A sum of squares for the Hubbard model on a bow tie

The operator cᵢσ removes an electron of spin σ, with nᵢσ = c†ᵢσcᵢσ and nᵢ = nᵢ↑ + nᵢ↓. Summing over both spins, over all sites and over the bonds 1–2, 1–3, 2–3, 3–4, 3–5, 4–5, H = −Σ t(c†ᵢσcⱼσ + h.c.) + Σ U nᵢ↑nᵢ↓. There are N particles. Enclose the lowest eigenvalue E₀ for
  (a) t = 1; U = 1; N = 2
  (b) t = 1; U = −2; N = 2

(a) The aim is to write the energy as a constant plus squares A†A, whose means cannot be negative. H is unchanged by complex conjugation, ↑ ↔ ↓ and the site permutations (1 4 2 5) and (1 2). Average the ground state over the group that these generate, and write ≃ between operators that then have equal means. Then H ≃ −8c†₁↑c₂↑ − 16c†₁↑c₃↑ + 4n₁↑n₁↓ + n₃↑n₃↓. Take
  A₁ = 8c₂↑ − 5c₃↑
    A₁†A₁ = 64n₂↑ + 25n₃↑ − (40c†₂↑c₃↑ + h.c.) ≃ 64n₁↑ + 25n₃↑ − 80c†₁↑c₃↑
  A₂ = n₁↓ − c†₁↓c₂↓ (a G condition, as squares of one-body operators are called)
    A₂†A₂ = n₁↓ + n₂↓ − n₁↓n₂↓ − (c†₁↓c₂↓ + h.c.) ≃ 2n₁↑ − 2c†₁↑c₂↑ − n₁↑n₂↑
  (Σn − 2) ≃ −2 + 8n₁↑ + 2n₃↑, whose mean is 0
Let W = A₁†A₁ + 20A₂†A₂ − 13(Σn − 2), and compare it with the energy term by term:
operator | coefficient in W | in 5H
c†₁↑c₂↑ | 20·(−2) = −40 | −40
c†₁↑c₃↑ | −80 | −80
n₁↑n₁↓ | 0 | 20
n₃↑n₃↓ | 0 | 5
n₁↑ | 64 + 20·2 − 13·8 = 0 | 0
n₃↑ | 25 − 13·2 = −1 | 0
n₁↑n₂↑ | 20·(−1) = −20 | 0
1 | −13·(−2) = 26 | 0
So 5H ≃ W − 26 + n₃↑ + 20n₁↑n₁↓ + 20n₁↑n₂↑ + 5n₃↑n₃↓. As ⟨W⟩ ≥ 0 and products of n's have means in [0, 1] and the other terms in [−½, ½], E₀ ≥ −26/5 = −5.2.

For an upper bound, fill the orbital (2, 2, 3, 2, 2) with both spins. Then γᵢⱼ = ⟨c†ᵢcⱼ⟩ for one spin is the sum of vᵢvⱼ/|v|² over the orbitals v, so γ₁₁ = γ₂₂ = γ₄₄ = γ₅₅ = γ₁₂ = γ₄₅ = 4/25, γ₃₃ = 9/25, γ₁₃ = γ₂₃ = γ₃₄ = γ₃₅ = 6/25. By Wick's theorem, ⟨nᵢnⱼ⟩ = γᵢᵢγⱼⱼ − γᵢⱼ², without the last term for opposite spins, so ⟨n₁↑n₁↓⟩ = ⟨n₂↑n₂↓⟩ = ⟨n₄↑n₄↓⟩ = ⟨n₅↑n₅↓⟩ = 16/625, ⟨n₃↑n₃↓⟩ = 81/625. This gives −8·(4/25) − 16·(6/25) = −128/25 from the hopping and 4·(16/625) + 81/625 = 29/125 from the interaction. So ⟨H⟩ = −4.888.

Hence −5.2 ≤ E₀ ≤ −4.888, a gap of 6.1% of the energy that the trial state gains by hopping (5.12). Numerically (uncertified) E₀ ≈ −4.9114, so the lower bound has 93% of the slack. Of the unrounded lower bound's slack in the ground state, in shares rounded to add up, the squares in turn hold 10%, 1%, and the leftover terms 89%.

(b) Average as before. Then H ≃ −8c†₁↑c₂↑ − 16c†₁↑c₃↑ − 8n₁↑n₁↓ − 2n₃↑n₃↓. Take
  A₁ = 3c₁↑ − 12c₂↑ + 4c₃↑ + 3n₂↓c₂↑
    A₁†A₁ = 9n₁↑ + 144n₂↑ + 16n₃↑ − 63n₂↑n₂↓ − (36c†₁↑c₂↑ − 12c†₁↑c₃↑ + 48c†₂↑c₃↑ − 9n₂↓c†₁↑c₂↑ − 12n₂↓c†₂↑c₃↑ + h.c.) ≃ 153n₁↑ + 16n₃↑ − 72c†₁↑c₂↑ − 72c†₁↑c₃↑ − 63n₁↑n₁↓ + 18n₁↑c†₁↓c₂↓ + 24n₁↑c†₁↓c₃↓
  A₂ = n₃↓ + 6n₄↑ + c†₃↓c₅↓ − 4c†₄↑c₃↑ − 2n₃↑n₃↓
    A₂†A₂ = 16n₃↑ + n₃↓ + 36n₄↑ + n₅↓ − 16n₃↑n₄↑ + 12n₃↓n₄↑ − n₃↓n₅↓ − 24n₃↑n₃↓n₄↑ − (24c†₃↑c₄↑ − c†₃↓c₅↓ + 2n₃↑c†₃↓c₅↓ + 4n₃↓c†₃↑c₄↑ − 6n₄↑c†₃↓c₅↓ + 4c†₃↑c†₃↓c₅↓c₄↑ + h.c.) ≃ 37n₁↑ + 17n₃↑ − 46c†₁↑c₃↑ − 17n₁↑n₃↑ + 12n₁↑n₃↓ + 12n₁↑c†₂↓c₃↓ − 12n₃↑c†₁↓c₃↓ − 8c†₁↑c†₂↓c₃↓c₃↑ − 24n₁↑n₃↑n₃↓
  A₃ = 4c†₃↑c₄↓ + 6c†₄↑c₄↓ + 3c†₅↑c₄↓ (a G condition)
    A₃†A₃ = 61n₄↓ − 16n₃↑n₄↓ − 36n₄↑n₄↓ − 9n₄↓n₅↑ − (24n₄↓c†₃↑c₄↑ + 12n₄↓c†₃↑c₅↑ + 18n₄↓c†₄↑c₅↑ + h.c.) ≃ 61n₁↑ − 36n₁↑n₁↓ − 9n₁↑n₂↓ − 16n₁↑n₃↓ − 36n₁↑c†₁↓c₂↓ − 48n₁↑c†₁↓c₃↓ − 24n₁↑c†₂↓c₃↓
  A₄ = c†₁↑c₃↓ − 2c†₃↑c₂↓ + 3c†₃↑c₃↓ (a G condition)
    A₄†A₄ = 4n₂↓ + 10n₃↓ − n₁↑n₃↓ − 4n₂↓n₃↑ − 9n₃↑n₃↓ − (6c†₂↓c₃↓ − 6n₃↑c†₂↓c₃↓ + 3n₃↓c†₁↑c₃↑ − 2c†₁↑c†₂↓c₃↓c₃↑ + h.c.) ≃ 4n₁↑ + 10n₃↑ − 12c†₁↑c₃↑ − 5n₁↑n₃↓ − 9n₃↑n₃↓ + 6n₃↑c†₁↓c₃↓ + 4c†₁↑c†₂↓c₃↓c₃↑
  (Σn − 2) ≃ −2 + 8n₁↑ + 2n₃↑, whose mean is 0
Let W = 2A₁†A₁ + 2A₂†A₂ + A₃†A₃ + 4A₄†A₄ − 57(Σn − 2):
operator | in W | in 18H
c†₁↑c₂↑ | 2·(−72) = −144 | −144
c†₁↑c₃↑ | 2·(−72) + 2·(−46) + 4·(−12) = −284 | −288
n₁↑n₁↓ | 2·(−63) − 36 = −162 | −144
n₃↑n₃↓ | 4·(−9) = −36 | −36
n₁↑ | 2·153 + 2·37 + 61 + 4·4 − 57·8 = 1 | 0
n₁↑c†₁↓c₂↓ | 2·18 − 36 = 0 | 0
n₃↑ | 2·16 + 2·17 + 4·10 − 57·2 = −8 | 0
n₁↑c†₁↓c₃↓ | 2·24 − 48 = 0 | 0
n₁↑n₃↓ | 2·12 − 16 + 4·(−5) = −12 | 0
n₃↑c†₁↓c₃↓ | 2·(−12) + 4·6 = 0 | 0
n₁↑c†₂↓c₃↓ | 2·12 − 24 = 0 | 0
n₁↑n₃↑n₃↓ | 2·(−24) = −48 | 0
n₁↑n₃↑ | 2·(−17) = −34 | 0
c†₁↑c†₂↓c₃↓c₃↑ | 2·(−8) + 4·4 = 0 | 0
n₁↑n₂↓ | −9 | 0
1 | −57·(−2) = 114 | 0
So 18H ≃ W − 114 − n₁↑ + 8n₃↑ − 4c†₁↑c₃↑ + 18n₁↑n₁↓ + 9n₁↑n₂↓ + 34n₁↑n₃↑ + 12n₁↑n₃↓ + 48n₁↑n₃↑n₃↓. Thus E₀ ≥ (−114 − 1 − 2)/18 = −13/2 = −6.5.

For an upper bound, fill the orbital (1, 1, 2, 1, 1) with both spins. Then γ₁₁ = γ₂₂ = γ₄₄ = γ₅₅ = γ₁₂ = γ₄₅ = 1/8, γ₃₃ = 1/2, γ₁₃ = γ₂₃ = γ₃₄ = γ₃₅ = 1/4. By Wick's theorem, ⟨n₁↑n₁↓⟩ = ⟨n₂↑n₂↓⟩ = ⟨n₄↑n₄↓⟩ = ⟨n₅↑n₅↓⟩ = 1/64, ⟨n₃↑n₃↓⟩ = 1/4. This gives −8·(1/8) − 16·(1/4) = −5 from the hopping and −8·(1/64) − 2·(1/4) = −5/8 from the interaction. So ⟨H⟩ = −45/8 = −5.625.

Hence −6.5 ≤ E₀ ≤ −5.625, a gap of 18% of the energy that the trial state gains by hopping (5). Numerically E₀ ≈ −5.7449, so the lower bound has 86% of the slack. The squares hold 5%, 10%, 16%, 18%, and the leftover terms 51%.